Raising a lower bound with T1 and T2 operators, a few at a time: 4 electrons in 5 orbitals of CuB at 4.25 Å

CuB, with its nuclei 4.25 Å apart along z. We keep 4 electrons in 5 localized RHF/def2-TZVP orbitals, and freeze the other 30. Filled in the mean field: 1 = s(B), 2 = σ(Cu–B). Empty: 3 = σ*(Cu–B), 4 = px(B), 5 = py(B).

Let a_p and b_p remove an up and a down electron from orbital p, and E_pq = a_p†a_q + b_p†b_q. Then H = Σ h_pq E_pq + ½ Σ (pq|rs) (E_pq E_rs − δ_qr E_ps) is defined by these rounded integrals, with h_pq = h_qp and (pq|rs) = (qp|rs) = (rs|pq). Any others are set to zero. That can drop small repulsion integrals, apart from their mean field, which we add to h. With that and the rounding, this H is only a model of the active space. Energies are in millihartree.
h11 = −1475, h22 = −908, h33 = −919, h44 = −1241, h55 = −1241, h12 = −37, h13 = 18, h23 = 289
(11|11) = 471, (11|22) = 262, (11|33) = 293, (11|44) = 456, (11|55) = 456, (22|22) = 234, (22|33) = 241, (22|44) = 254, (22|55) = 254, (33|33) = 263, (33|44) = 280, (33|55) = 280, (44|44) = 480, (44|55) = 430, (55|55) = 480
(12|12) = 37, (13|13) = 49, (14|14) = 96, (15|15) = 96, (23|23) = 102, (24|24) = 10, (25|25) = 10, (34|34) = 13, (35|35) = 13, (45|45) = 25
(11|12) = −8, (11|13) = 11, (11|23) = −148, (22|12) = 14, (22|13) = −14, (22|23) = −35, (33|12) = 9, (33|13) = −11, (33|23) = −44, (44|12) = 2, (44|23) = −137, (55|12) = 2, (55|23) = −137
(12|13) = −43, (13|23) = −2, (14|24) = 3, (14|34) = −4, (15|25) = 3, (15|35) = −4, (24|34) = −11, (25|35) = −11

E₀ is the lowest energy of this finite-basis H for 4 electrons with total spin 0. ⟨H⟩ is linear in the moments γ_pq = ⟨E_pq⟩ and Γ(pq|rs) = ⟨E_pq E_rs⟩ − δ_qr γ_ps, the spin-free one- and two-electron reduced density matrices (RDMs). As H is real, we can take the state to be real, with γ_pq = γ_qp and Γ(pq|rs) = Γ(rs|pq) = Γ(qp|sr). Minimizing ⟨H⟩ over all values of the moments that meet a chosen set of necessary conditions is a semidefinite program, and gives a lower bound (the variational 2-RDM method, or bootstrap).

Our operators are the excitations E_pq, the triplet excitations M_pq = √6 b_p†a_q, the singlet pairs S_pq = b_q a_p + b_p a_q, the triplet pairs T_pq = √6 a_q a_p, the hole pairs S† and T†, and c_p = √2 a_p and c†. The square roots only clear fractions. Averaging a state over all directions of its spin leaves γ and Γ unchanged, so we always do so, for trial states too. Then γ and Γ determine the averages of our operators' products, through ⟨a_p†a_q⟩ = γ_pq/2, ⟨a_p†b_r†b_s a_q⟩ = [2Γ(pq|rs) + Γ(ps|rq)]/6 and ⟨a_p†a_r†a_s a_q⟩ = [Γ(pq|rs) − Γ(ps|rq)]/6, and the same with a and b exchanged.

The N-representability conditions that we impose are:
- Sum rules, two for the number of electrons and one for the total spin: Σ γ_pp = 4, Σ_r Γ(pq|rr) = 3γ_pq and Σ_r Γ(pr|rq) = 0.
- The square O†O has ⟨O†O⟩ ≥ 0 for every real combination O of the operators in a chosen basis, so that their moment matrix ⟨A†B⟩ is positive semidefinite. It has a block for each type of operator, and the constant 1 counts as type E. Complete blocks give the P (S, T), Q (S†, T†) and G (E, M) conditions.

For a cubic operator O, the three-body terms cancel in the anticommutator {O†, O} = O†O + OO†, which we take as its square. So ⟨{O†, O}⟩ ≥ 0 is one more condition on the same moments (Erdahl). Cubic operators in the basis get blocks of their own, with entries ⟨{A†, B}⟩. The blocks Ec and Ma hold the products E_pq c_r (spin 1/2) and M_pq a_r (spin 3/2), and if complete they give the T2 condition. Sc and Ta hold S_pq c_r (spin 1/2) and T_pq a_r (spin 3/2), and give T1. Not all are independent, as S_pq c_r + S_qr c_p + S_rp c_q = 0. As in the T2′ condition, block Ec can also take linear operators L′ and L″, through ⟨(O + L′)†(O + L′) + (O + L″)(O + L″)†⟩ ≥ 0. We still write this as ⟨{O†, O}⟩, counting L′ and L″ among O's terms and marking them, as in c1′ and c1″.

This H is small enough to diagonalize, so we do that first. To make a trial state, we take the main kets of the exact lowest state, and optimize and round their amplitudes. This trial state, which we don't normalize, gives an upper bound. In its kets, pq creates the singlet pair a_p†b_q† + a_q†b_p†, and pp creates a_p†b_p†.
ψ = 100|11 22⟩ − 61|11 33⟩ − 17|22 44⟩ − 17|22 55⟩ + 11|33 44⟩ + 11|33 55⟩ − 5|12 33⟩ − 3|22 33⟩ − 2|11 23⟩ − 2|13 22⟩
Its energy is U ≈ −3183.682, and its correlation energy, counted from its first ket, is 97. The orbitals hold 1.88, 1.45, 0.55, 0.06 and 0.06 electrons. By the gap we mean U minus the lower bound, and by a gain or loss a rise or fall of the lower bound. We also use E₀ to judge our progress and decide when to stop.

We start with every linear and quadratic operator in the basis. The bound is then −3191.31.

At each step we look for single operators or small groups that would rule out the current minimizer, and shortlist them, mainly by cheap estimates that use ψ. We try each candidate by solving again, and keep the one that raises the bound most per operator. Those that we show or work through are picked afterwards: the winner, and a sample that favours large gains and violations. Choices are made before rounding, and ties or very near ties are broken arbitrarily. Gains, losses and computed bounds follow from the rounded gaps, so a very small gain or loss shows as zero. Moments, matrix entries, weights and other diagnostics are each rounded from unrounded values, so they can disagree in the last digits, or show as zero when small. Numbers are computed in floating point unless they are called proved. Proved bounds are rounded outwards, and the windows between them come from the printed numbers, as do percentages. By the minimizer we mean the optimal moments, taken near their analytic centre if they aren't unique.

The dual solution is a certificate: it writes ⟨H⟩ as the bound plus nonnegative terms, such as weighted squares. A term's slack is its value in ψ, so the slacks add up to the gap and show where the bound, or ψ, falls short. In a tight certificate, an operator's square can therefore have a large weight only if the operator nearly annihilates ψ. A certificate's split into squares isn't unique, so squares that we quote in different places can come from different splits. If a square averages to −v at the minimizer, forcing it up to zero should raise the bound by about kv²/2, where k is its stiffness. A new operator often gains more than that, since it allows other squares too. One extra solve gives the stiffness of every square: 1/k = gᵀ(∇²Φ)⁻¹g, where g is the gradient of that average with respect to the independent moments, and Φ = −μ Σ log det is the interior-point solver's barrier, summed over the blocks and scalar inequalities, at the central path's point with μ = gap/200.

Step 1. The gap is 7.63. We try 22 candidates, and show 8.
Terms with most slack, taking at most one from each block: the square of E13 − 0.96 E12 − 0.65 E22 + 0.89 + … with weight 20 has 3.2; the square of S11† − 0.22 S23† + 0.2 S44† + 0.2 S55† + … with weight 96 has 2.4.
(a) The minimizer has γ23 = 0.199 (−0.01 in ψ; coefficient 578 in ⟨H⟩, counting every term with this moment), γ22 = 1.08 (1.45 in ψ), Γ(23|33) = −0.074 (0.02 in ψ; coefficient −88 in ⟨H⟩), γ33 = 0.501, Γ(22|22) = 0.64, Γ(22|23) = 0.050, Γ(22|33) = 0.054, Γ(23|32) = −0.006 and Γ(33|33) = 0.404. For O = M32a3 − 0.5 M22a3,
⟨{O†, O}⟩ = [3γ33 − Γ(22|33) − 2Γ(23|32) − 3Γ(33|33)] + 0.25[3γ22 − 3Γ(22|22) − Γ(22|33) − 2Γ(23|32)] − [3γ23 − 3Γ(22|23) − 3Γ(23|33)] = 0.249 + 0.320 − 0.669 = −0.100, against less than 0.001 in ψ.
Adding M22a3 and M32a3 would give the enlarged matrix the lowest eigenvalue −0.078, whose eigenvector's square has stiffness 7.4, which suggests a gain of 0.02. They gain 0.01.
(b) The minimizer has Γ(22|22) = 0.639 (1.45 in ψ) and γ22 = 1.085. For O = S22c3 − 0.5 S33c2,
⟨{O†, O}⟩ = [8 − 8γ22 − 4γ33 + 4Γ(22|22) + 4Γ(22|33)] + 0.25[8 − 4γ22 − 8γ33 + 4Γ(22|33) + 4Γ(33|33)] − [4γ23 − 4Γ(22|23) − 4Γ(23|33)] = 0.09 + 0.37 − 0.89 = −0.43, against 0.006 in ψ.
Adding S22c3 and S33c2 would give eigenvalue −0.35 and stiffness 16, so we expect 1.0. They gain 0.97, though neither helps alone.
(c) The minimizer has Γ(12|21) = −0.97 (−1.37 in ψ; coefficient 37 in ⟨H⟩) and Γ(11|23) = 0.40 (−0.02 in ψ; coefficient −296 in ⟨H⟩). For A = M11a2 and B = M11a3,
⟨{A†, A}⟩ = 3γ11 − 3Γ(11|11) − Γ(11|22) − 2Γ(12|21) = −0.08
⟨{A†, B}⟩ = −Γ(11|23) − 2Γ(12|31) = −0.14, ⟨{B†, B}⟩ = 3γ11 − 3Γ(11|11) − Γ(11|33) − 2Γ(13|31) = 0.01
So O = A + 0.7B has ⟨{O†, O}⟩ = −0.27, against 0.001 in ψ.
Adding M11a2 and M11a3 would give eigenvalue −0.18 and stiffness 240, so we expect 3.9. They gain 2.43, and separately they gain 0.48 and 0.00.
Gains from other candidates: M11a2 → 0.48; M11a2, M11a3 and M12a3 → 4.21; M11a2, M11a3 and M31a3 → 3.53; S14c5 → 0.01; S15c4 → 0.01.
We keep M11a2, M11a3 and M12a3. The new certificate has M11a3 in the square of M11a2 + 0.41 M11a3 + 0.18 M12a3, with weight 33, and its cross terms with M11a3 supply −54 of the coefficient −86 of Γ(12|31) in ⟨H⟩.

Step 2. The gap is 3.42. We try 22 candidates, and show 8.
The minimizer has Γ(22|22) = 0.94 (1.45 in ψ). For A = S22c3, B = S33c2 and C = S13c2,
⟨{A†, A}⟩ = 8 − 8γ22 − 4γ33 + 4Γ(22|22) + 4Γ(22|33) = 0.13
⟨{A†, B}⟩ = 4γ23 − 4Γ(22|23) − 4Γ(23|33) = 0.59, ⟨{B†, B}⟩ = 8 − 4γ22 − 8γ33 + 4Γ(22|33) + 4Γ(33|33) = 0.92
⟨{A†, C}⟩ = 2γ12 − 2Γ(12|22) − 2Γ(12|33) − 2Γ(13|32) = 0.19, ⟨{B†, C}⟩ = −4γ13 + 2Γ(13|22) + 4Γ(13|33) = 0.19, ⟨{C†, C}⟩ = 4 − 2γ11 − 2γ22 − 2γ33 + Γ(11|22) + 2Γ(11|33) + 2Γ(13|31) + Γ(22|33) = 0.07
So O = A − 0.5B − 0.4C has ⟨{O†, O}⟩ = −0.29, against 0.012 in ψ.
Adding S13c2, S22c3 and S33c2 would give eigenvalue −0.21 and stiffness 25, so we expect 0.55. They gain 0.60, though none of them helps alone.
Other candidates:
add | lowest eigenvector of the enlarged matrix | eigenvalue −v | eigenvector's square in ψ | k | kv²/2 | gain
M31a3 | 0.9 M11a2 − 0.4 M31a3 + 0.09 M11a3 + 0.07 M12a3 | −0.054 | 0.0017 | 64 | 0.09 | 0.32
M41a4 | 0.9 M11a2 − 0.3 M11a3 + 0.1 M12a3 + 0.1 M41a4 | −0.0082 | 0.0035 | 140 | <0.01 | 0.01
M42a3 | M42a3 | −0.010 | 0.016 | 27 | <0.01 | 0.00
M51a5 | 0.9 M11a2 − 0.3 M11a3 + 0.1 M12a3 + 0.1 M51a5 | −0.0082 | 0.0035 | 140 | <0.01 | 0.01
M52a3 | M52a3 | −0.010 | 0.016 | 27 | <0.01 | 0.00
S22c3, S33c2 | 0.9 S22c3 − 0.5 S33c2 | −0.18 | 0.005 | 27 | 0.44 | 0.55
S45c1 | S45c1 | −0.0075 | 0.010 | 110 | <0.01 | 0.01
We keep M31a3, which takes two electrons from s(B) and σ*(Cu–B) and puts one into σ*(Cu–B).

Step 3. The gap is 3.10. We try 23 candidates, and show 8.
Slack in each block or other part of the certificate, leaving out any that rounds to zero: E 0.48, M 0.08, S 0.17, S† 2.35, Ma 0.02.
Terms with most slack: the square of S11† − 0.19 S23† + 0.18 S44† + 0.18 S55† + … with weight 125 has 2.3.
The minimizer has Γ(13|31) = −0.42 (−0.51 in ψ; coefficient 49 in ⟨H⟩) and γ11 = 1.859 (1.883 in ψ). For A = M11a3, B = M31a3 and C = M51a5,
⟨{A†, A}⟩ = 3γ11 − 3Γ(11|11) − Γ(11|33) − 2Γ(13|31) = 0.018
⟨{A†, B}⟩ = 3γ13 − 3Γ(11|13) − 3Γ(13|33) = 0.050, ⟨{B†, B}⟩ = 3γ33 − Γ(11|33) − 2Γ(13|31) − 3Γ(33|33) = 0.161
⟨{A†, C}⟩ = −Γ(13|55) − 2Γ(15|53) = 0.046, ⟨{B†, C}⟩ = −Γ(33|55) − 2Γ(35|53) = −0.067, ⟨{C†, C}⟩ = 3γ55 − Γ(11|55) − 2Γ(15|51) − 3Γ(55|55) = 0.39
So O = A − 0.4B − 0.2C has ⟨{O†, O}⟩ = −0.010, against 0.0072 in ψ.
Adding M51a5 would give eigenvalue −0.010 and stiffness 74, so we expect less than 0.01. It gains 0.00.
Other candidates:
add | eigenvector | −v | in ψ | k | kv²/2 | gain
M21a2 | M11a3 − 0.2 M31a3 + 0.2 M21a2 + 0.05 M12a3 + … | −0.021 | 0.0069 | 200 | 0.04 | 0.06
M21a3 | 0.9 M11a3 − 0.3 M31a3 + 0.2 M11a2 + 0.1 M21a3 + … | −0.013 | 0.0046 | 310 | 0.03 | 0.10
M21a3, M31a2 | 0.9 M11a3 + 0.3 M21a3 − 0.2 M31a2 − 0.2 M11a2 + … | −0.047 | 0.016 | 69 | 0.08 | 0.21
M22a3, M32a3 | 0.8 M32a3 − 0.4 M22a3 + 0.2 M12a3 − 0.2 M31a3 + … | −0.10 | <0.001 | 26 | 0.13 | 0.09
M42a3 | M42a3 | −0.0090 | 0.016 | 22 | <0.01 | 0.00
M42a4, M43a4 | 0.9 M42a4 + 0.4 M43a4 − 0.1 M11a3 − 0.1 M11a2 + … | −0.055 | 0.0001 | 31 | 0.05 | 0.01
S22c3, S33c2 | 0.9 S22c3 − 0.4 S33c2 | −0.18 | 0.005 | 19 | 0.31 | 0.36
We keep S22c3 and S33c2.

Step 4. The gap is 2.741. We try 29 candidates, and show 6.
Gains from some candidates: M21a2 → 0.058; M42a4 → 0.000; S11c3 → 0.086; S23c1 → 0.011; S44c1 and S55c1 → 0.021; S45c1 → 0.021.
A larger group can help where its members can't. So when progress is slow, we may also add many of a block's operators at once, and repeatedly drop those that the certificate needs least. Of the groups along the way that are small enough for one step (never over 14) and keep over 15% of the gain that the pruning starts with, we take the one that gains most per operator. Blocks that are hardly violated or lack fewer than four operators are left out. A dash means that the operators added gain too little to be worth pruning, or that pruning left no such group. In block Ec the pruning starts from only 64 of the missing operators.
block | lowest eigenvalue if complete | missing operators | gain from all | group left by pruning | its gain | per operator
Ec | −0.10 | 135 | 2.567 | E12c3, E13c2, E13c3, E14c4, E15c5, E22c1, E23c2, E32c2, E33c1, E33c2, E44c1, E55c1, c1′, c3′ | 1.376 | 0.098
Ma | −0.074 | 46 | 0.552 | M11a4, M11a5, M12a4, M12a5, M21a3, M31a2, M31a4, M31a5 | 0.090 | 0.011
Sc | −0.058 | 48 | 0.269 | S11c2, S11c3, S22c1, S23c1, S33c1, S44c1, S55c1 | 0.216 | 0.031
We keep E12c3, E13c2, E13c3, E14c4, E15c5, E22c1, E23c2, E32c2, E33c1, E33c2, E44c1, E55c1, c1′ and c3′.

Step 5. The gap is 1.365. We try 51 candidates, and show 9.
The minimizer has Γ(22|22) = 1.11 (1.45 in ψ) and γ23 = 0.10 (−0.01 in ψ; coefficient 578 in ⟨H⟩). For A = S22c3, B = S33c2 and C = S55c2,
⟨{A†, A}⟩ = 8 − 8γ22 − 4γ33 + 4Γ(22|22) + 4Γ(22|33) = 0.3260
⟨{A†, B}⟩ = 4γ23 − 4Γ(22|23) − 4Γ(23|33) = 0.4354, ⟨{B†, B}⟩ = 8 − 4γ22 − 8γ33 + 4Γ(22|33) + 4Γ(33|33) = 0.5817
⟨{A†, C}⟩ = −4Γ(25|35) = 0.014, ⟨{B†, C}⟩ = 4Γ(35|35) = 0.116, ⟨{C†, C}⟩ = 8 − 4γ22 − 8γ55 + 4Γ(22|55) + 4Γ(55|55) = 2.32
So O = A − 0.75B + 0.03C has ⟨{O†, O}⟩ = −0.0022, against 0.010 in ψ.
Adding S55c2 would give eigenvalue −0.0015 and stiffness 2300, so we expect 0.003. It gains 0.005.
Other candidates:
add | eigenvector | −v | in ψ | k | kv²/2 | gain
E13c1, E44c3, E55c3 | 0.7 c1′ − 0.3 E44c1 − 0.3 E55c1 − 0.3 E22c1 + … | −0.011 | 0.0042 | 5500 | 0.33 | 0.455
E44c3 | 0.7 c1′ − 0.3 E22c1 − 0.3 E44c1 + 0.1 E44c3 + … | −0.0044 | 0.0042 | 540 | 0.005 | 0.000
c2″ | 0.7 c1′ − 0.3 E33c1 − 0.3 E22c1 − 0.2 c2″ + … | −0.0059 | 0.0017 | 9300 | 0.16 | 0.311
M21a2 | 0.9 M11a2 + 0.2 M21a2 + 0.2 M11a3 + 0.1 M12a3 + … | −0.021 | 0.0006 | 660 | 0.15 | 0.274
M41a4 | 0.9 M11a2 + 0.2 M11a3 − 0.2 M31a3 − 0.2 M41a4 + … | −0.0083 | 0.00032 | 52 | 0.002 | 0.000
S12c3 | 0.6 S12c3 − 0.6 S22c3 + 0.5 S33c2 | −0.046 | 0.0017 | 200 | 0.21 | 0.187
S13c2 | 0.6 S13c2 + 0.6 S22c3 − 0.5 S33c2 | −0.046 | 0.0029 | 210 | 0.22 | 0.194
S44c2 | 0.8 S22c3 − 0.6 S33c2 + 0.03 S44c2 | −0.0015 | 0.0066 | 2300 | 0.003 | 0.005
We keep c2″.

Step 6. The gap is 1.054. We try 51 candidates, and show 10.
Slack by part: E 0.21, M 0.11, S 0.24, S† 0.14, Ec 0.26, Ma 0.04, Sc 0.05.
Terms with most slack: the square of c1′ − 0.45 E22c1 − 0.44 E33c1 − 0.44 E44c1 + … with weight 73 has 0.26; the square of E23 + 0.88 E22 + 0.83 E33 − 1.79 + … with weight 44 has 0.21.
The minimizer has Γ(22|22) = 1.21 (1.45 in ψ) and γ23 = 0.06 (−0.01 in ψ; coefficient 578 in ⟨H⟩). For A = S22c3, B = S33c2 and C = S44c3,
⟨{A†, A}⟩ = 8 − 8γ22 − 4γ33 + 4Γ(22|22) + 4Γ(22|33) = 0.2828
⟨{A†, B}⟩ = 4γ23 − 4Γ(22|23) − 4Γ(23|33) = 0.3567, ⟨{B†, B}⟩ = 8 − 4γ22 − 8γ33 + 4Γ(22|33) + 4Γ(33|33) = 0.4500
⟨{A†, C}⟩ = 4Γ(24|24) = −0.161, ⟨{B†, C}⟩ = −4Γ(24|34) = −0.02, ⟨{C†, C}⟩ = 8 − 4γ33 − 8γ44 + 4Γ(33|44) + 4Γ(44|44) = 5.28
So O = A − 0.8B + 0.03C has ⟨{O†, O}⟩ = −0.0039, against 0.014 in ψ.
Adding S44c3 would give eigenvalue −0.0025 and stiffness 1200, so we expect 0.004. It gains 0.007.
Other candidates:
add | eigenvector | −v | in ψ | k | kv²/2 | gain
E12c2, E22c3, c3″ | 0.6 c1′ − 0.3 E44c1 − 0.3 E55c1 − 0.3 E33c1 + … | −0.012 | 0.0030 | 2800 | 0.20 | 0.522
E13c1 | 0.6 c1′ − 0.3 E44c1 − 0.3 E55c1 − 0.1 E13c1 + … | −0.0053 | 0.0044 | 5800 | 0.081 | 0.163
E13c1, E23c3, c1″ | 0.6 c1″ − 0.5 c1′ − 0.3 E14c4 − 0.3 E15c5 + … | −0.011 | 0.0068 | 3800 | 0.23 | 0.325
E22c3, c3″ | 0.6 c1′ − 0.3 E44c1 − 0.3 E55c1 − 0.3 E22c1 + … | −0.010 | 0.0024 | 3200 | 0.16 | 0.425
E53c5 | 0.7 c1′ − 0.3 E22c1 − 0.3 E33c1 − 0.06 E53c5 + … | −0.0011 | 0.0019 | 1100 | 0.001 | 0.000
c3″ | 0.7 c1′ − 0.3 E44c1 − 0.3 E55c1 + 0.1 c3″ + … | −0.0046 | 0.0023 | 5200 | 0.055 | 0.149
M21a3 | 0.9 M11a3 − 0.3 M11a2 + 0.09 M21a3 + 0.04 M12a3 + … | −0.013 | 0.0019 | 1100 | 0.093 | 0.066
S12c3 | 0.6 S22c3 − 0.6 S33c2 − 0.6 S12c3 | −0.030 | 0.0018 | 140 | 0.063 | 0.079
S13c2 | 0.6 S22c3 − 0.6 S33c2 + 0.5 S13c2 | −0.031 | 0.0032 | 130 | 0.062 | 0.093
We keep E22c3 and c3″.

Step 7. The gap is 0.629. We try 51 candidates, and show 10.
Slack by part: E 0.13, M 0.05, S 0.08, S† 0.10, Ec 0.21, Ma 0.03, Sc 0.03.
Terms with most slack: the square of c1′ − 0.45 E22c1 − 0.44 E33c1 − 0.43 E44c1 + … with weight 77 has 0.21; the square of E23 + 0.92 E22 + 0.88 E33 − 1.93 + … with weight 28 has 0.12; the square of S23† + 0.75 S22† + 0.45 S11† + 0.44 S33† + … with weight 27 has 0.10.
The minimizer has Γ(22|22) = 1.417 (1.450 in ψ) and γ23 = −0.002 (−0.012 in ψ; coefficient 578 in ⟨H⟩). For A = S22c3, B = S33c2 and C = S11c2,
⟨{A†, A}⟩ = 8 − 8γ22 − 4γ33 + 4Γ(22|22) + 4Γ(22|33) = 0.044
⟨{A†, B}⟩ = 4γ23 − 4Γ(22|23) − 4Γ(23|33) = 0.0590, ⟨{B†, B}⟩ = 8 − 4γ22 − 8γ33 + 4Γ(22|33) + 4Γ(33|33) = 0.078
⟨{A†, C}⟩ = −4Γ(12|13) = −0.01, ⟨{B†, C}⟩ = 4Γ(13|13) = −0.28, ⟨{C†, C}⟩ = 8 − 8γ11 − 4γ22 + 4Γ(11|11) + 4Γ(11|22) = 5.54
So O = A − 0.8B − 0.04C has ⟨{O†, O}⟩ = −0.0087, against 0.0085 in ψ.
Adding S11c2 would give eigenvalue −0.0051 and stiffness 3500, so we expect 0.046. It gains 0.032.
Other candidates:
add | eigenvector | −v | in ψ | k | kv²/2 | gain
E12c2 | 0.7 c1′ − 0.3 E44c1 − 0.3 E55c1 + 0.2 E12c2 + … | −0.0016 | 0.0017 | 34000 | 0.044 | 0.097
M21a3 | 0.8 M11a3 + 0.4 M31a3 − 0.3 M11a2 + 0.09 M21a3 + … | −0.013 | 0.0021 | 250 | 0.021 | 0.036
M22a3 | 0.7 M11a3 + 0.5 M31a3 − 0.4 M11a2 + 0.2 M22a3 + … | −0.0042 | 0.0066 | 100 | 0.001 | 0.006
M31a2 | 0.8 M11a3 + 0.4 M31a3 − 0.3 M11a2 + 0.07 M31a2 + … | −0.016 | 0.0005 | 190 | 0.024 | 0.071
M41a4 | 0.6 M11a3 − 0.6 M11a2 + 0.4 M31a3 − 0.2 M41a4 + … | −0.0010 | 0.011 | 70 | <0.001 | 0.000
M43a4 | 0.7 M11a3 + 0.5 M31a3 − 0.4 M11a2 + 0.3 M43a4 + … | −0.0029 | 0.011 | 47 | <0.001 | 0.000
S22c1 | 0.8 S22c3 − 0.6 S33c2 − 0.014 S22c1 | −0.0010 | 0.0049 | 8000 | 0.004 | 0.005
S23c1 | 0.7 S22c3 − 0.6 S33c2 − 0.5 S23c1 | −0.0035 | 0.010 | 750 | 0.005 | 0.010
S44c3 | 0.8 S22c3 − 0.6 S33c2 + 0.02 S44c3 | −0.0023 | 0.0077 | 1000 | 0.003 | 0.007
We keep E12c2, which takes two electrons from σ(Cu–B) and puts one into s(B).

Step 8. The gap is 0.532. We try 51 candidates, and show 11.
(a) The minimizer has Γ(22|22) = 1.424 (1.450 in ψ) and γ23 = −0.003 (−0.012 in ψ; coefficient 578 in ⟨H⟩). For A = S22c3, B = S33c2 and C = S11c3,
⟨{A†, A}⟩ = 8 − 8γ22 − 4γ33 + 4Γ(22|22) + 4Γ(22|33) = 0.039
⟨{A†, B}⟩ = 4γ23 − 4Γ(22|23) − 4Γ(23|33) = 0.053, ⟨{B†, B}⟩ = 8 − 4γ22 − 8γ33 + 4Γ(22|33) + 4Γ(33|33) = 0.072
⟨{A†, C}⟩ = 4Γ(12|12) = 0.180, ⟨{B†, C}⟩ = −4Γ(12|13) = 0.00, ⟨{C†, C}⟩ = 8 − 8γ11 − 4γ33 + 4Γ(11|11) + 4Γ(11|33) = 2.28
So O = A − 0.6B − 0.1C has ⟨{O†, O}⟩ = −0.012, against 0.011 in ψ.
Adding S11c3 would give eigenvalue −0.010 and stiffness 840, so we expect 0.042. It gains 0.062.
(b) The minimizer has Γ(13|31) = −0.495 (−0.513 in ψ; coefficient 49 in ⟨H⟩) and Γ(13|33) = 0.010 (−0.001 in ψ; coefficient −22 in ⟨H⟩). For A = M11a3, B = M31a3 and C = M31a2,
⟨{A†, A}⟩ = 3γ11 − 3Γ(11|11) − Γ(11|33) − 2Γ(13|31) = 0.008
⟨{A†, B}⟩ = 3γ13 − 3Γ(11|13) − 3Γ(13|33) = −0.014, ⟨{B†, B}⟩ = 3γ33 − Γ(11|33) − 2Γ(13|31) − 3Γ(33|33) = 0.025
⟨{A†, C}⟩ = −3Γ(13|23) = −0.22, ⟨{B†, C}⟩ = Γ(11|23) − Γ(12|31) − 3Γ(23|33) = −0.06, ⟨{C†, C}⟩ = 3γ33 + Γ(11|22) − 2Γ(11|33) − Γ(12|21) − Γ(13|31) − 2Γ(22|33) − Γ(23|32) = 4.18
So O = A + 0.5B + 0.06C has ⟨{O†, O}⟩ = −0.015, against 0.0004 in ψ.
Adding M31a2 would give eigenvalue −0.014 and stiffness 170, so we expect 0.017. It gains 0.049.
Gains from other candidates: E33c3 → 0.020; M21a3 → 0.025; M22a3 and M32a3 → 0.032; M51a5 → 0.000; S11c2 → 0.037; S11c3 and S12c3 → 0.065; S12c3 → 0.003; S22c1 → 0.004; S55c2 → 0.011.
We keep S11c3, which takes three electrons from s(B) and σ*(Cu–B). To see why S22c3 and S11c3 go together, note that S22c3|22 33⟩ = S11c3|11 33⟩. These kets have amplitudes −3 and −61 in ψ, so they cancel in S22c3 − 0.049 S11c3. Its square averages to 0.0030 in ψ, against 0.0071 for S22c3 alone. The new certificate has S11c3 in the square of S22c3 − 0.76 S33c2 − 0.07 S11c3, with weight 5.7.

Step 9. The gap is 0.470. We try 50 candidates, and show 9.
Slack by part: E 0.098, M 0.040, S 0.064, S† 0.034, Ec 0.167, Ma 0.028, Sc 0.039.
Terms with most slack: the square of c1′ − 0.45 E22c1 − 0.44 E33c1 − 0.43 E44c1 + … with weight 79 has 0.17; the square of E23 + 0.82 E22 + 0.77 E33 − 1.64 + … with weight 37 has 0.09.
(a) The minimizer has Γ(22|22) = 1.417 (1.450 in ψ) and γ23 = −0.002 (−0.012 in ψ; coefficient 578 in ⟨H⟩). For A = S22c3, B = S33c2, C = S11c3 and D = S11c2,
⟨{A†, A}⟩ = 8 − 8γ22 − 4γ33 + 4Γ(22|22) + 4Γ(22|33) = 0.0528
⟨{A†, B}⟩ = 4γ23 − 4Γ(22|23) − 4Γ(23|33) = 0.0568, ⟨{B†, B}⟩ = 8 − 4γ22 − 8γ33 + 4Γ(22|33) + 4Γ(33|33) = 0.0750
⟨{A†, C}⟩ = 4Γ(12|12) = 0.145, ⟨{B†, C}⟩ = −4Γ(12|13) = −0.007, ⟨{C†, C}⟩ = 8 − 8γ11 − 4γ33 + 4Γ(11|11) + 4Γ(11|33) = 2.30
⟨{A†, D}⟩ = −4Γ(12|13) = −0.007, ⟨{B†, D}⟩ = 4Γ(13|13) = −0.250, ⟨{C†, D}⟩ = −4γ23 + 4Γ(11|23) = −0.01, ⟨{D†, D}⟩ = 8 − 8γ11 − 4γ22 + 4Γ(11|11) + 4Γ(11|22) = 5.56
So O = A − 0.8B − 0.07C − 0.04D has ⟨{O†, O}⟩ = −0.0065, against 0.0061 in ψ.
Adding S11c2 would give eigenvalue −0.0041 and stiffness 6200, so we expect 0.052. It gains 0.037.
(b) The minimizer has Γ(13|31) = −0.497 (−0.513 in ψ; coefficient 49 in ⟨H⟩) and Γ(13|33) = 0.011 (−0.001 in ψ; coefficient −22 in ⟨H⟩). For A = M11a3, B = M31a3 and C = M31a2,
⟨{A†, A}⟩ = 3γ11 − 3Γ(11|11) − Γ(11|33) − 2Γ(13|31) = 0.008
⟨{A†, B}⟩ = 3γ13 − 3Γ(11|13) − 3Γ(13|33) = −0.017, ⟨{B†, B}⟩ = 3γ33 − Γ(11|33) − 2Γ(13|31) − 3Γ(33|33) = 0.04
⟨{A†, C}⟩ = −3Γ(13|23) = −0.22, ⟨{B†, C}⟩ = Γ(11|23) − Γ(12|31) − 3Γ(23|33) = −0.06, ⟨{C†, C}⟩ = 3γ33 + Γ(11|22) − 2Γ(11|33) − Γ(12|21) − Γ(13|31) − 2Γ(22|33) − Γ(23|32) = 4.16
So O = A + 0.4B + 0.06C has ⟨{O†, O}⟩ = −0.014, against 0.0004 in ψ.
Adding M31a2 would give eigenvalue −0.015 and stiffness 260, so we expect 0.029. It gains 0.052.
Gains from other candidates: E33c3 → 0.031; M21a3 → 0.035; M41a4 → 0.000; M51a5 → 0.000; S12c3 → 0.003; S22c1 and S23c1 → 0.057; S33c1 → 0.004.
We keep M31a2, which takes two electrons from s(B) and σ(Cu–B) and puts one into σ*(Cu–B). Note that M11a3|12 33⟩ = M31a2|11 22⟩. These kets have amplitudes −5 and 100 in ψ, so they cancel in M11a3 + 0.05 M31a2. Its square averages to 0.00025 in ψ, against 0.010 for M11a3 alone. The new certificate has M31a2 in the square of M11a3 + 0.14 M11a2 + 0.13 M12a3 + 0.05 M31a2 + …, with weight 9.2, and its cross terms with M31a2 supply −3.0 of the coefficient −4 of Γ(13|23) in ⟨H⟩.

With 26 operators added, the bound is −3184.100 and the gap is 0.418. We stop here, because little is left to gain in this way.

To judge what completing one block would gain, we can add up kv²/2 over the negative eigenvectors that it would have at the last minimizer:
block | lowest eigenvalue | Σ kv²/2 | gain
Ec | −0.012 | 0.068 | 0.256
Ma | −0.0055 | 0.002 | 0.042
Sc | −0.018 | 0.024 | 0.096
Ta | 0.0009 | 0 | 0.000
Completing every cubic block would leave a gap of 0.110.

A cheaper search takes the candidate with the highest score per operator at each step, without trying the others. Let −v be the lowest eigenvalue that the candidate's block would have at the minimizer, and s the average in ψ of that eigenvector's square. To offset the factors √6, we divide the violations in blocks Ma and Ta by 1.5 before comparing them. From the same start, each score picks up to 20 operators, and stops sooner if it finds no candidate that fits. These are its picks, and the gap after each:
By the violation v: S22c3 and S33c2 → 6.66; M11a2 and M11a3 → 4.71; S13c2 → 4.63; M12a3 → 2.821; S44c1 and S55c1 → 2.783; S11c3 → 2.691; S12c3 → 2.667; M22a3 and M32a3 → 2.609; M31a3 → 2.536; M21a2 → 2.476; S45c1 → 2.475; S44c2 → 2.467; M42a4 → 2.467; S55c2 → 2.428; M43a4 → 2.372; S11c2 → 2.326.
By the relative violation v/(v + s): M11a2 → 7.15; M11a3 → 5.20; M21a2 → 5.00; M12a3 → 3.41; M31a3 → 3.04; M31a2 → 3.01; M42a4 → 3.01; M43a4 → 3.00; M52a5 → 2.937; M53a5 → 2.715; M41a4 → 2.715; M21a3 → 2.611; S22c3 and S33c2 → 2.525; S13c2 → 2.490; S11c3 → 2.431; S23c1 → 2.375; S22c1 → 2.344; S11c2 → 2.293; S33c1 → 2.257.
By their product v²/(v + s): S22c3 and S33c2 → 6.66; M11a2 and M11a3 → 4.71; S13c2 → 4.63; M12a3 → 2.821; S44c1 and S55c1 → 2.783; M22a3 and M32a3 → 2.709; S11c3 → 2.618; M31a3 → 2.576; S12c3 → 2.536; M31a2 → 2.470; M42a4, M43a4, M52a5 and M53a5 → 2.426; M21a2 → 2.379; S44c2 → 2.375.
By the estimate kv²/2, capped at gap × v/(v + s): M11a2 and M11a3 → 5.20; M12a3 → 3.42; S22c3 and S33c2 → 2.869; S11c3 → 2.777; S13c2 → 2.736; M21a3 → 2.637; S11c2 → 2.604; S45c1 → 2.577; M22a3 and M32a3 → 2.465; S45c2 → 2.453; M31a2 → 2.421; S12c3, S22c1 and S33c1 → 2.375; M21a2 → 2.336; M31a3 → 2.300; S44c3 → 2.294.
The search above, which also added many operators at once and pruned them, left 1.365 after 20 operators.

The sum-of-squares certificate for the conditions that we chose, rounded to rational numbers and verified in exact arithmetic, proves E₀ ≥ −3184.100. These are some of its main squares:
weight | operator | slack
31 | E23 + 0.76 E22 + 0.72 E33 − 1.55 + … | 0.061
29 | S23† + 0.66 S22† + 0.38 S33† + 0.15 S12† + … | 0.037
26 | S23 + 0.61 S33 + 0.38 S22 − 0.09 S44 + … | 0.052
3.8 | S44 + 0.72 S33 + 0.62 S55 + 0.45 S22 + … | 0.014
79 | c1′ − 0.45 E22c1 − 0.44 E33c1 − 0.44 E44c1 + … | 0.163
8.2 | M11a3 + 0.12 M12a3 + 0.09 M31a3 + 0.06 M31a2 | 0.003
The sum E22 + E33 counts the electrons in σ(Cu–B) and σ*(Cu–B) together, and that number fluctuates much less than its parts: its variance is 0.0064 in ψ, against 0.79 for E22 alone.
Note that S22†|11 33⟩ = S33†|11 22⟩. These kets have amplitudes −61 and 100 in ψ, so they cancel in S22† + 0.61 S33†. Its square averages to less than 0.001 in ψ, against 1.1 for S22† alone.
Note that S33|11 33⟩ = S22|11 22⟩. These kets have amplitudes −61 and 100 in ψ, so they cancel in S33 + 0.61 S22. Its square averages to 0.018 in ψ, against 1.1 for S33 alone.

With the trial state, we have proved −3184.100 ≤ E₀ ≤ −3183.681, a window of 0.419, or 0.43% of ψ's correlation energy. Our earlier diagonalization gave E₀ ≈ −3183.781, so the lower bound is off by 0.319 and the upper by 0.100.